Spectral gap of a quantum graph with ten vertices and twelve wires

The wires are AB, AC, AD, BC, CH, DE, DF, EF, EG, GJ of length 1; BG, FI of length 2. The Hamiltonian is −d²/dx², with ψ continuous and outgoing slopes that add up to zero at each vertex, so λ₁ = 0. Bound the gap λ₂. Does an extra wire raise it or lower it?

Bounds are rounded outwards (lower ones down, upper ones up). Percentages and ratios come from the printed bounds.

Cutting CH, FI or GJ disconnects the graph, so rearrangement compares it only with an interval of the same length 14 (Nicaise): λ₂ ≥ π²/196 ≥ 0.0503.

From above, take ψ linear on each wire, with A = −3, B = −4, C = −5, D = 1, E = 2, F = 4, G = 0, H = −6, I = 9, J = 0.

wire | ℓ | ∫ψ′² | ∫ψ | ∫ψ²
AB | 1 | 1 | −7/2 | 37/3
AC | 1 | 4 | −4 | 49/3
AD | 1 | 16 | −1 | 7/3
BC | 1 | 1 | −9/2 | 61/3
BG | 2 | 8 | −4 | 32/3
CH | 1 | 1 | −11/2 | 91/3
DE | 1 | 1 | 3/2 | 7/3
DF | 1 | 9 | 5/2 | 7
EF | 1 | 4 | 3 | 28/3
EG | 1 | 4 | 1 | 4/3
FI | 2 | 25/2 | 13 | 266/3
GJ | 1 | 0 | 0 | 0
all | 14 | 123/2 | −3/2 | 201

With its mean removed, λ₂ ≤ (123/2)/(201 − (−3/2)²/14) = 1148/3749 ≤ 0.3063.

On all such functions, ∫ψ′² − 0.3∫ψ² has the diagonal (2.7, 2.1, 2.7, 2.7, 2.7, 2.1, 2.1, 0.9, 0.3, 0.9) and the off-diagonals −1.05 for ℓ = 1 and −0.6 for ℓ = 2. Of its pivots 2.70, 1.69, 1.03, 1.63, 2.03, −0.043, 54.0, 0.842, 0.012, 0.433, one is negative, so these functions' gap exceeds 0.3. The rest of a general ψ vanishes at the vertices, adds its energy without a cross term, and costs at least π²/4. By Cauchy–Schwarz, 1/λ₂ ≤ 1/0.3 + 4/π², so λ₂ ≥ 0.2674. Dividing the wires into equal elements, the same two arguments give:

length | nodes | lower | upper | width/upper | time
1 | 12 | 0.2848 | 0.2933 | 2.9% | 1 ms
1/2 | 26 | 0.2860 | 0.2881 | 0.73% | 1 ms
1/4 | 54 | 0.28628 | 0.28681 | 0.18% | 2 ms
1/8 | 110 | 0.28635 | 0.28649 | 0.049% | 7 ms

On a wire of length ℓ, a solution of energy k² is fixed by its end values, which allows an exact count. The number of levels below k² is Σ⌊kℓ/π⌋ plus the number of negative Gaussian pivots of the vertex matrix with diagonal Σ cot kℓ and off-diagonals −1/sin kℓ.

Here every kℓ is below π, so only the pivots count.

k | pivots, A to J | count
0.53514 | 5.06, 3.16, 1.96, 3.10, 3.82, −0.0070, 1104, 1.60, 0.0015, 0.0035 | 1
0.53515 | 5.06, 3.16, 1.96, 3.10, 3.82, −0.0072, 1074, 1.60, 0.0014, −0.032 | 2

The count alone gives 0.286374 ≤ λ₂ ≤ 0.286386, and its lower bound is 5.7 times the first one.

An extra wire adds both a connection and some length. The same count is repeated for four of the 45 pairs of vertices, starting where the trial ψ differs most.

added | ℓ | trial ψ at its vertices | new λ₂ ≥ | new λ₂ ≤ | change of midpoint
HI | 1 | −6, 9 | 0.43995 | 0.43996 | +54%
HI | 3 | −6, 9 | 0.28538 | 0.28539 | −0.35%
HI | 8 | −6, 9 | 0.12079 | 0.12080 | −58%
CE | 1 | −5, 2 | 0.35642 | 0.35643 | +24%
CE | 3 | −5, 2 | 0.31469 | 0.31470 | +9.9%
CE | 8 | −5, 2 | 0.18339 | 0.18340 | −36%
AD | 1 | −3, 1 | 0.33098 | 0.33099 | +16%
AD | 3 | −3, 1 | 0.30002 | 0.30003 | +4.8%
AD | 8 | −3, 1 | 0.17942 | 0.17943 | −37%
EG | 1 | 2, 0 | 0.29590 | 0.29591 | +3.3%
EG | 3 | 2, 0 | 0.28443 | 0.28444 | −0.68%
EG | 8 | 2, 0 | 0.16105 | 0.16106 | −44%

Among these, the largest rise is 54%, for HI of length 1, and the largest fall is 58%, for HI of length 8.